Density-matrix bounds for H₃Te⁺ as the Te–H1 bond stretches, (8e, 7o)

The model geometry is C3v, with these bond lengths in Å: each Te–H 1.67. Angle: H1–Te–H2 91°. From there Te–H1 is set to r = 1.4, 1.67, 2, 2.4, 2.8, 3.3 and 4.2 Å, the pieces moving rigidly. At each point H is the Coulomb Hamiltonian of 8 electrons in the 7 natural orbitals of a ¹A′ CASSCF/def2-SVP (core potential on Te) solution, with 9 inner orbitals (6 a′, 3 a″) kept full. This finite model is defined by its integrals in double precision, and its lower bounds say nothing about the continuum.

Orbitals at 1.67 Å (Cs labels; main atomic weights):
1 (a′): on Te; Te 5s 83%, H 1s 10%
2 (a′): σ(Te–H); Te 5p 67%, H 1s 31%
3 (a′): σ(Te–H1); Te 5p 49%, H1 1s 32%
4 (a″): σ(Te–H2, Te–H3); Te 5p 49%, H2/H3 1s 48%
5 (a′): σ*(Te–H1); Te 5p 48%, H1 1s 32%
6 (a″): σ*(Te–H2, Te–H3); H2/H3 1s 49%, Te 5p 48%
7 (a′): σ*(Te–H); H 1s 54%, Te 5p 26%

E(r) is H's lowest singlet eigenvalue, in millihartree (mEh) from −268.423 hartree. The correlation energy will mean its depth below the restricted Hartree–Fock solution of H that is reached from Φ, the closed-shell determinant of these orbitals with most weight in that state. How do the lower bounds hold up along this path, and do MP2 or coupled cluster fall below them?

Energy bounds are rounded outwards (lower ones down, upper ones up), and MP2, CCSD and CCSD(T) energies towards E. The bounds' gaps, and the percentages that follow, come from the printed numbers.

⟨H⟩ is linear in the one- and two-electron density matrices (the moments), so its minimum under conditions that every state obeys is a lower bound, here certified in interval arithmetic. The minimizing moments are called the optimum. With annihilators a, occupations n = a†a and their total N, ⟨B†B⟩ ≥ 0 for any linear combination B of monomials aa (D), a†a† (Q) or a†a (G). For aaa (T1) or a†aa (T2), the three-electron terms cancel in ⟨B†B + BB†⟩ ≥ 0. The moments are spin-invariant, and obey the sum rules ⟨X(N − 8)⟩ = ⟨XS_z⟩ = 0 for X = 1 or a†a.

Full CI gives the trial state Ψ (¹A′), which is numerically exact, so the gaps below are the lower bounds' own slack.
r | natural occupations | weight of Φ | correlation energy | E ≤
1.4 Å | 2.00 1.98 1.96 1.96 0.04 0.04 0.02 | 0.95 | 55.0 | −23.623
1.67 Å | 2.00 1.97 1.96 1.96 0.04 0.04 0.03 | 0.94 | 59.9 | −60.354
2 Å | 2.00 1.97 1.96 1.92 0.08 0.04 0.03 | 0.92 | 69.5 | −42.130
2.4 Å | 2.00 1.97 1.96 1.81 0.19 0.04 0.03 | 0.87 | 87.2 | −5.422
2.8 Å | 2.00 1.97 1.96 1.63 0.37 0.04 0.04 | 0.78 | 111 | 20.608
3.3 Å | 2.00 1.97 1.96 1.38 0.62 0.05 0.04 | 0.66 | 144 | 35.639
4.2 Å | 2.00 1.97 1.96 1.11 0.89 0.05 0.04 | 0.53 | 184 | 41.556

Lower bounds, with each gap as a share of the correlation energy:
r | DQ | DQG | DQG+T1 | DQG+T1+T2
1.4 Å | −66.2 (77%) | −28.75 (9.3%) | −25.316 (3.1%) | −23.660 (0.067%)
1.67 Å | −100.5 (67%) | −65.46 (8.5%) | −62.001 (2.7%) | −60.396 (0.070%)
2 Å | −89.4 (68%) | −47.45 (7.7%) | −43.864 (2.5%) | −42.181 (0.073%)
2.4 Å | −58.3 (61%) | −11.16 (6.6%) | −7.325 (2.2%) | −5.484 (0.071%)
2.8 Å | −36.9 (52%) | 14.57 (5.4%) | 18.660 (1.8%) | 20.537 (0.064%)
3.3 Å | −26.1 (43%) | 29.68 (4.1%) | 33.787 (1.3%) | 35.568 (0.049%)
4.2 Å | −24.5 (36%) | 35.91 (3.1%) | 39.855 (0.92%) | 41.502 (0.029%)
mean seconds | 0.1 | 0.2 | 0.5 | 2.8

Next is the DQG optimum, uncertified. An eigenvalue is the least value of a condition's mean square over B with coefficients of norm 1 (– if above −10⁻⁵).
r | DQG gap | largest difference from Ψ's occupations | T1 eigenvalue | T2 eigenvalue | gap closed by T1
1.4 Å | 5.127 | 0.0053 | −0.0045 | −0.0060 | 67%
1.67 Å | 5.106 | 0.0054 | −0.0043 | −0.0065 | 68%
2 Å | 5.32 | 0.0068 | −0.0055 | −0.0075 | 67%
2.4 Å | 5.738 | 0.0098 | −0.0072 | −0.010 | 67%
2.8 Å | 6.038 | 0.0086 | −0.0085 | −0.013 | 68%
3.3 Å | 5.959 | 0.011 | −0.0093 | −0.014 | 69%
4.2 Å | 5.646 | 0.013 | −0.0098 | −0.015 | 70%

At 1.67 Å, Ψ has the leading weights |2222000⟩ 0.943, |2202200⟩ 0.0078, |2220020⟩ 0.0078 (digits are occupations of that point's natural orbitals, in order). The DQG optimum violates T1, for example on orbitals 2 [σ(Te–H)], 3 [σ(Te–H1)], 4 [σ(Te–H2, Te–H3)], 5 [σ*(Te–H1)], 6 [σ*(Te–H2, Te–H3)] and 7 [σ*(Te–H)]. Take B₁ = a₅↑a₄↑a₂↑, B₂ = a₆↑a₃↑a₂↑ and B₃ = a₇↑a₄↑a₂↑ (braces are anticommutators).
rounded mean of | Ψ | DQG
{B₁†, B₁} = n₂↑n₄↑n₅↑ + (1−n₂↑)(1−n₄↑)(1−n₅↑) = 1 − n₂↑ − n₄↑ − n₅↑ + n₂↑n₄↑ + n₂↑n₅↑ + n₄↑n₅↑ | 0.0127 | 0.0118
{B₂†, B₂} = n₂↑n₃↑n₆↑ + (1−n₂↑)(1−n₃↑)(1−n₆↑) | 0.0127 | 0.0118
{B₃†, B₃} = n₂↑n₄↑n₇↑ + (1−n₂↑)(1−n₄↑)(1−n₇↑) | 0.0052 | 0.0024
{B₁†, B₂} = [n₂↑ + (1−n₂↑)]a†₄↑a†₅↑a₆↑a₃↑ = a†₄↑a†₅↑a₆↑a₃↑ | −0.0054 | −0.0073
{B₁†, B₃} = [n₂↑n₄↑ − (1−n₂↑)(1−n₄↑)]a†₅↑a₇↑ = −(1 − n₂↑ − n₄↑)a†₅↑a₇↑ | −0.0037 | −0.0035
{B₂†, B₃} = [n₂↑ + (1−n₂↑)]a†₃↑a†₆↑a₇↑a₄↑ = a†₃↑a†₆↑a₇↑a₄↑ | −0.0037 | −0.0035
For B = B₁ + B₂ + 2B₃, the last column gives ⟨B†B + BB†⟩ = 0.0118 + 0.0118 + 4×0.0024 − 2×0.0073 − 4×0.0035 − 4×0.0035 = −0.0094, against 0.0058 in Ψ. Alone, this 3×3 block gives E ≥ −65.37, closing 1.8% of the gap.

That optimum also violates T2, for example on orbitals 5 [σ*(Te–H1)], 6 [σ*(Te–H2, Te–H3)] and 7 [σ*(Te–H)]. Take B₁ = a†₅↓a₇↑a₆↑, B₂ = a†₆↓a₇↑a₅↑ and B₃ = a†₇↓a₆↑a₅↑.
rounded mean of | Ψ | DQG
{B₁†, B₁} = (1−n₅↓)n₆↑n₇↑ + n₅↓(1−n₆↑)(1−n₇↑) = n₅↓ − n₅↓n₆↑ − n₅↓n₇↑ + n₆↑n₇↑ | 0.0128 | 0.0127
{B₂†, B₂} = n₅↑(1−n₆↓)n₇↑ + (1−n₅↑)n₆↓(1−n₇↑) | 0.0128 | 0.0127
{B₃†, B₃} = n₅↑n₆↑(1−n₇↓) + (1−n₅↑)(1−n₆↑)n₇↓ | 0.0054 | 0.0060
{B₁†, B₂} = −[n₇↑ + (1−n₇↑)]a†₆↑a†₆↓a₅↓a₅↑ = −a†₆↑a†₆↓a₅↓a₅↑ | −0.0054 | −0.0042
{B₁†, B₃} = [n₆↑ + (1−n₆↑)]a†₇↑a†₇↓a₅↓a₅↑ = a†₇↑a†₇↓a₅↓a₅↑ | 0.0060 | 0.0079
{B₂†, B₃} = −[n₅↑ + (1−n₅↑)]a†₇↑a†₇↓a₆↓a₆↑ = −a†₇↑a†₇↓a₆↓a₆↑ | −0.0060 | −0.0079
For B = B₁ − B₂ − 2B₃, the last column gives ⟨B†B + BB†⟩ = 0.0127 + 0.0127 + 4×0.0060 + 2×0.0042 − 4×0.0079 − 4×0.0079 = −0.0054, against 0.0100 in Ψ. Alone, this 3×3 block gains next to nothing.

At 2.8 Å, where the DQG gap is largest in mEh, Ψ has the leading weights |2222000⟩ 0.780, |2220200⟩ 0.178, |2112011⟩ 0.013. The DQG optimum violates T1, for example on orbitals 1 [Te 5s], 2, 3 [σ(Te–H2, Te–H3)] and 7 [σ*(Te–H2, Te–H3)]. Take B₁ = a₇↑a₃↑a₁↑ and B₂ = a₇↑a₃↑a₂↑.
rounded mean of | Ψ | DQG
{B₁†, B₁} = n₁↑n₃↑n₇↑ + (1−n₁↑)(1−n₃↑)(1−n₇↑) = 1 − n₁↑ − n₃↑ − n₇↑ + n₁↑n₃↑ + n₁↑n₇↑ + n₃↑n₇↑ | 0.0089 | 0.0066
{B₂†, B₂} = n₂↑n₃↑n₇↑ + (1−n₂↑)(1−n₃↑)(1−n₇↑) | 0.0013 | 0.0002
{B₁†, B₂} = [n₃↑n₇↑ − (1−n₃↑)(1−n₇↑)]a†₁↑a₂↑ = −(1 − n₃↑ − n₇↑)a†₁↑a₂↑ | 0.0010 | 0.0036
In the last column the cross term's size exceeds the Cauchy–Schwarz limit √(0.0066×0.0002) = 0.0011. For B = B₁ − 2B₂, ⟨B†B + BB†⟩ = 0.0066 + 4×0.0002 − 4×0.0036 = −0.0070, against 0.0101 in Ψ. Alone, this 2×2 block gives E ≥ 14.63, closing 1.0% of the gap.

That optimum also violates T2, for example on orbitals 3 [σ(Te–H2, Te–H3)], 4 [σ(Te–H1)], 5 [σ*(Te–H1)] and 6 [σ*(Te–H2, Te–H3)]. Take B₁ = a†₆↓a₅↓a₅↑ and B₂ = a†₃↓a₅↑a₄↓.
rounded mean of | Ψ | DQG
{B₁†, B₁} = n₅↑n₅↓(1−n₆↓) + (1−n₅↑)(1−n₅↓)n₆↓ = n₆↓ + n₅↑n₅↓ − n₅↑n₆↓ − n₅↓n₆↓ | 0.1985 | 0.1825
{B₂†, B₂} = (1−n₃↓)n₄↓n₅↑ + n₃↓(1−n₄↓)(1−n₅↑) | 0.0011 | −0.0002
{B₁†, B₂} = −[n₅↑ + (1−n₅↑)]a†₃↓a†₅↓a₆↓a₄↓ = −a†₃↓a†₅↓a₆↓a₄↓ | −0.0094 | −0.0208
The last column's −0.0002 for B₂ is already impossible, and the cross term makes it worse. For B = B₁ + 6B₂, ⟨B†B + BB†⟩ = 0.1825 − 36×0.0002 − 12×0.0208 = −0.0743, against 0.1253 in Ψ. Alone, this 2×2 block gives E ≥ 14.62, closing 0.8% of the gap.

At 4.2 Å, Ψ has the leading weights |2222000⟩ 0.532, |2220200⟩ 0.425, |2112011⟩ 0.0090. The DQG optimum violates T1, for example on orbitals 1 [Te 5s], 2, 3 [σ(Te–H2, Te–H3)] and 6, 7 [σ*(Te–H2, Te–H3)]. Take B₁ = a₇↑a₂↓a₁↑ and B₂ = a₆↑a₃↓a₁↑.
rounded mean of | Ψ | DQG
{B₁†, B₁} = n₁↑n₂↓n₇↑ + (1−n₁↑)(1−n₂↓)(1−n₇↑) = 1 − n₁↑ − n₂↓ − n₇↑ + n₁↑n₂↓ + n₁↑n₇↑ + n₂↓n₇↑ | 0.0088 | 0.0076
{B₂†, B₂} = n₁↑n₃↓n₆↑ + (1−n₁↑)(1−n₃↓)(1−n₆↑) | 0.0084 | 0.0020
{B₁†, B₂} = [n₁↑ + (1−n₁↑)]a†₂↓a†₇↑a₆↑a₃↓ = a†₂↓a†₇↑a₆↑a₃↓ | 0.0077 | 0.0061
In the last column the cross term's size exceeds the Cauchy–Schwarz limit √(0.0076×0.0020) = 0.0039. For B = B₁ − B₂, ⟨B†B + BB†⟩ = 0.0076 + 0.0020 − 2×0.0061 = −0.0026, against 0.0018 in Ψ. Alone, this 2×2 block, the better of two tried, gives E ≥ 36.12, closing 3.7% of the gap.

MP2, CCSD (iterated from the CISD amplitudes) and CCSD(T) are floating-point values for the same H, on the restricted Hartree–Fock solution that Φ relaxes to. A value below a lower bound is marked with the first rung that shows it. A ? means that the printed bounds do not decide. Unmarked values lie above E.
r | HOMO–LUMO gap (hartree) | MP2 | CCSD | CCSD(T)
1.4 Å | 0.68 | −4.3 | −23.504 | −23.594
1.67 Å | 0.67 | −38.6 | −60.231 | −60.325
2 Å | 0.56 | −15.3 | −41.998 | −42.103
2.4 Å | 0.42 | 31.5 | −5.299 | −5.420
2.8 Å | 0.32 | 71.1 | 20.674 | 20.529 < DQG+T1+T2
3.3 Å | 0.23 | 101.8 | 35.596 ? | 35.29 < DQG+T1+T2
4.2 Å | 0.15 | 113.5 | 41.34 < DQG+T1+T2 | 39.87 < DQG+T1+T2
CCSD(T) is below this H's exact energy at 2.8 Å, 3.3 Å and 4.2 Å, at 4.2 Å by at least 41.502 − 39.87 = 1.632 mEh (0.89% of the correlation energy). CCSD is below this H's exact energy at 4.2 Å, by at least 41.502 − 41.34 = 0.162 mEh (0.088% of the correlation energy).

One point's lower bound and another's upper bound enclose E(4.2 Å) − E(1.67 Å), which the trial energies put at 101.91.
conditions | at least | at most | width over that
DQG | 35.91 − (−60.354) = 96.264 | 41.556 − (−65.46) = 107.016 | 11%
DQG+T1 | 39.855 − (−60.354) = 100.209 | 41.556 − (−62.001) = 103.557 | 3.3%
DQG+T1+T2 | 41.502 − (−60.354) = 101.856 | 41.556 − (−60.396) = 101.952 | 0.094%
DQG proves that 1.67 Å is the lowest of these points in this orbital space, whereas DQ cannot rule out 1.4 Å or 2 Å.